Inner projections for two particles on a 4-sphere, with Lorentzian repulsion

Two spin-½ fermions on the surface of a 4-sphere in ℝ⁵ have H = −½(∇₁² + ∇₂²) + V, with V = 10/(1 + r²) along the chord r, for unit radius. E is the lowest level of symmetry ¹P°, whose states are functions of r times z₁ + z₂.

Bounds are rounded outwards (lower ones down, upper ones up). Gaps come from the printed numbers.

Write the state as f(r) times the free state with orbital momenta 0 and 1. On f, H = 2 + K + V, and means ⟨…⟩ have the weight r³(4 − r²)² on [0, 2]. Here Krᵏ = ¼k(k + 8) rᵏ − k(k + 2) rᵏ⁻², so Kr² = −8 + 5r² and Kr³ = −15r + (33/4)r³. Its levels are 0, 5, 12, … ⟨Krᵏ⟩ = 0 and ⟨r⟩ = 128/105 give ⟨r²⟩ = 8/5, ⟨r³⟩ = 512/231, ⟨r⁴⟩ = 16/5, ⟨r⁵⟩ = 2048/429, ⟨r⁶⟩ = 256/35, ⟨r⁷⟩ = 8192/715 and ⟨r⁸⟩ = 128/7.

Schwarz's inequality gives V ≥ |g⟩⟨g|/⟨g²/V⟩ for any g. Choosing g = (K − ε)f makes this weaker repulsion solvable: it lifts as many of K's levels above ε as the quadratic form G = ⟨fg⟩ + ⟨g²/V⟩ has negative directions. Try f = 1, with Kf = 0 and 1/V = (1 + r²)/10:
⟨(1 + r²)f²⟩ = ⟨1 + r²⟩ = 1 + 8/5 = 13/5.
So G = (13/50)ε² − ε, negative from 0 to 3.846. Hence E − 2 ≥ 3.846.

At ε = 3.927, one level must be lifted:
f = 1 + 0.78r² − 0.073r³
g = −10.167 + 1.095r + 0.83694r² − 0.315579r³
⟨fg⟩ ≈ ⟨−10.167 + 1.095r − 7.09332r² + 1.280712r³ + 0.5728782r⁴ − 0.3072482r⁵ + 0.02303727r⁶⟩ ≈ −16.80788
⟨g²/V⟩ ≈ ⟨10.33679 − 2.226573r + 8.754858r² − 1.401585r³ − 1.580996r⁴ + 0.7721641r⁵ + 0.01089407r⁶ − 0.05282414r⁷ + 0.009959011r⁸⟩ ≈ 16.80733.
G ≈ −0.00055 < 0, so E − 2 ≥ 3.927. Bazley's projection on 1, 2, 4 and 8 of K's eigenfunctions gives 3.846, 3.9257, 3.9271184 and 3.927127048.

Building f from the first n of 1, r², r³, …, with Rayleigh–Ritz in the same, encloses E − 2. Gaps are relative to V's shift of this level, about 3.93.
n | lower | upper | gap | time
2 | 3.9257 | 3.9279 | 0.056% | 10 ms
3 | 3.9271200 | 3.9271285 | 0.00022% | 40 ms
4 | 3.9271254 | 3.9271274 | 5.1×10⁻⁵% | 10 ms
6 | 3.927127032 | 3.927127053 | 5.3×10⁻⁷% | 30 ms
So, with Bazley's lower bound, 5.927127048 ≤ E ≤ 5.927127053.